Handy–Bessis bounds for the well x⁶ + 6x² + 0.1x

A particle on the whole line has H = p² + V, with V = x⁶ + 6x² + 0.1x and ħ = 2m = 1. Bound the lowest level, E₀.

Bounds, including derived ones, are rounded outwards (lower ones down, upper ones up). Widths come from the printed numbers.

The lowest state has no node, so μₜ = ∫xᵗψ dx are the moments of a positive measure. For a test function h, (H − E)h = R with
  R = −h″ + (x⁶ + 6x² + 0.1x − E)h.
At E = E₀, ∫Rψ dx = 0. Taking h = xᵗ gives
  μₜ₊₆ + 6μₜ₊₂ + 0.1μₜ₊₁ − Eμₜ − t(t − 1)μₜ₋₂ = 0
With μ₀ = 1, in terms of E, μ₁, μ₂, μ₃, μ₄ and μ₅,
  μ₆ = E − 0.1μ₁ − 6μ₂
  μ₇ = Eμ₁ − 0.1μ₂ − 6μ₃
  μ₈ = 2 + Eμ₂ − 0.1μ₃ − 6μ₄
  μ₉ = 6μ₁ + Eμ₃ − 0.1μ₄ − 6μ₅

Their Hankel matrix must be positive. For instance,
  μ₄μ₆ − μ₅² = Eμ₄ − 0.1μ₁μ₄ − 6μ₂μ₄ − μ₅² ≥ 0
  μ₆μ₈ − μ₇² = 2E − 0.2μ₁ − 12μ₂ + E²μ₂ − 0.1Eμ₃ − 6Eμ₄ − E²μ₁² + 0.1Eμ₁μ₂ + 0.01μ₁μ₃ + 12Eμ₁μ₃ + 0.6μ₁μ₄ − 0.01μ₂² − 6Eμ₂² − 0.6μ₂μ₃ + 36μ₂μ₄ − 36μ₃² ≥ 0
Where that fails, some h has R > 0, which the integral above forbids at E₀. At E = 1.4,
  h = x⁴ − 3x² + 4
  h″ = 12x² − 6
  R = x¹⁰ − 3x⁸ + 10x⁶ + 0.1x⁵ − 19.4x⁴ − 0.3x³ + 16.2x² + 0.4x + 0.4
R is positive, with minimum 0.40 at x ≈ −0.0123. As h > 0 too, the local energy E + R/h exceeds E, and E₀ > 1.4 (Barta).
At E = 3.1,
  h = x⁶ − 6x⁴ + 13.4x² − 10.2
  h″ = 30x⁴ − 72x² + 26.8
  R = x¹² − 6x¹⁰ + 19.4x⁸ + 0.1x⁷ − 49.3x⁶ − 0.6x⁵ + 69x⁴ + 1.34x³ − 30.74x² − 1.02x + 4.82
R is positive, with minimum 0.25 at x ≈ 0.559. Here h changes sign at x ≈ ±1.27. Kept only where h < 0, so that hR < 0, the test function is a trial state of energy below E, so E₀ < 3.1.
The table has the best bounds found as more moments are used, each with an exactly checked h. Diagonalization guides the search for E. The interval's width is relative to the first excitation energy, E₁ − E₀ ≈ 5.40.

moments up to | matrix size | E₀ | width | seconds
x⁶ | 4 | ≥ −0.1 | — | 0.01
x⁸ | 5 | ≥ −0.1 | — | 0.01
x¹⁰ | 6 | ≥ 1.7 | — | 0.02
x¹² | 7 | [1.7, 2.96] | 0.23 | 0.03
x¹⁴ | 8 | [2.44, 2.96] | 0.096 | 0.03
x¹⁶ | 9 | [2.44, 2.585] | 0.027 | 0.05
x²⁰ | 11 | [2.536, 2.5530] | 0.0031 | 0.07
x²⁴ | 13 | [2.5478, 2.54926] | 2.7×10⁻⁴ | 0.1
x²⁸ | 15 | [2.54887, 2.548981] | 2.1×10⁻⁵ | 0.1
x³² | 17 | [2.548945, 2.5489579] | 2.4×10⁻⁶ | 0.2
x⁴⁰ | 21 | [2.54895492, 2.54895497] | 9.3×10⁻⁹ | 0.5

Any positive factor may multiply both the measure and the test function, which changes the recursion. With moments up to x¹⁴, and factors scaled to the diagonalized state's size:

factor | E₀ | width
exp(−0.6x²) | [2.537, 2.573] | 0.0067
exp(−1.4x²) | [2.5450, 2.555] | 0.0019
exp(−3x²) | [2.536, 2.64] | 0.019
exp(−0.5x⁴) | ≤ 2.84 | —
exp(−1.3x⁴) | ≤ 2.65 | —
exp(−3x⁴) | ≤ 2.90 | —

With the factor exp(−1.4x²),
  R = −h″ + 5.6xh′ + (x⁶ − 1.84x² + 0.1x + 2.8 − E)h
  μₜ₊₆ − 1.84μₜ₊₂ + 0.1μₜ₊₁ + [2.8(2t + 1) − E]μₜ − t(t − 1)μₜ₋₂ = 0
At E = 2.44,
  h = x² − 0.1x + 6
  h′ = 2x − 0.1
  h″ = 2
  R = x⁸ − 0.1x⁷ + 6x⁶ − 1.84x⁴ + 0.284x³ + 0.51x² + 0.004x + 0.16
R is positive, with minimum 0.16 at x ≈ −0.00393. Also h > 0, so E₀ > 2.44.
At E = 2.64,
  h = x⁴ − x² + 0.2x − 10
  h′ = 4x³ − 2x + 0.2
  h″ = 12x² − 2
  R = x¹⁰ − x⁸ + 0.2x⁷ − 11.84x⁶ + 0.1x⁵ + 24.4x⁴ − 0.468x³ − 4.94x² + 0.152x + 0.4
R is positive, with minimum 0.10 at x ≈ −0.332. Here h changes sign at x ≈ −1.94 and 1.91, so E₀ < 2.64.

moments up to | E₀ with this factor | width | seconds
x⁶ | ≥ 1.7 | — | 0.02
x⁸ | [2.47, 3.3] | 0.15 | 0.03
x¹⁰ | [2.47, 2.62] | 0.028 | 0.04
x¹² | [2.507, 2.555] | 0.0089 | 0.05
x¹⁴ | [2.5450, 2.555] | 0.0019 | 0.06
x¹⁶ | [2.54860, 2.5518] | 5.9×10⁻⁴ | 0.07
x²⁰ | [2.54873, 2.548994] | 4.9×10⁻⁵ | 0.1
x²⁴ | [2.5489508, 2.548972] | 3.9×10⁻⁶ | 0.1
x²⁸ | [2.5489537, 2.54895540] | 3.1×10⁻⁷ | 0.2

Together, these bounds put E₀ in [2.54895492, 2.54895497].

Perturbation theory about the oscillator 7.84x², whose lowest state is exp(−1.4x²), multiplies that state by 1 + h₁ + h₂ + …, with
  h₁ = (−11760x + 80067x² − 26250x⁴ − 19600x⁶)/658560
Its partial sums, of the terms as rounded, compare with the best bounds on E₀ as follows.

order | energy term | sum | (sum − nearer bound)/(E₁ − E₀)
0 and 1 | ≈ 2.55684 | 2.55684 | 0.0015
2 | ≈ −0.00976 | 2.54708 | −3.5×10⁻⁴
3 | ≈ 0.00452 | 2.55160 | 4.9×10⁻⁴
4 | ≈ −0.00787 | 2.54373 | −9.7×10⁻⁴
5 | ≈ 0.02011 | 2.56384 | 0.0028
6 | ≈ −0.07283 | 2.49101 | −0.011

Let E* be the lowest level for V = x⁶ + 3x² + 0.1x. With test functions exp(−1.4x²) h,
  R = −h″ + 5.6xh′ + (x⁶ − 4.84x² + 0.1x + 2.8 − E)h
  μₜ₊₆ − 4.84μₜ₊₂ + 0.1μₜ₊₁ + [2.8(2t + 1) − E]μₜ − t(t − 1)μₜ₋₂ = 0
  μ₆ = −2.8 + E − 0.1μ₁ + 4.84μ₂
  μ₇ = −8.4μ₁ + Eμ₁ − 0.1μ₂ + 4.84μ₃
  μ₈ = 2 − 14μ₂ + Eμ₂ − 0.1μ₃ + 4.84μ₄
At E = 1.8,
  h = x² − 0.1x + 2.1
  h′ = 2x − 0.1
  h″ = 2
  R = x⁸ − 0.1x⁷ + 2.1x⁶ − 4.84x⁴ + 0.584x³ + 2.026x² − 0.45x + 0.1
R is positive, with minimum 0.044 at x ≈ 0.833. Also h > 0, so E* > 1.8.
At E = 2.2,
  h = x⁴ − 2.4x² + 0.1x − 7
  h′ = 4x³ − 4.8x + 0.1
  h″ = 12x² − 4.8
  R = x¹⁰ − 2.4x⁸ + 0.1x⁷ − 11.84x⁶ + 0.1x⁵ + 34.616x⁴ − 0.724x³ − 6.43x² − 0.08x + 0.6
R is positive, with minimum 0.24 at x ≈ 0.325. Here h changes sign at x ≈ −2.03 and 2.02, so E* < 2.2.
Moments up to x²⁸ put E* in [1.934953, 1.9349608], and E* − E₀ in [−0.61400197, −0.61399412].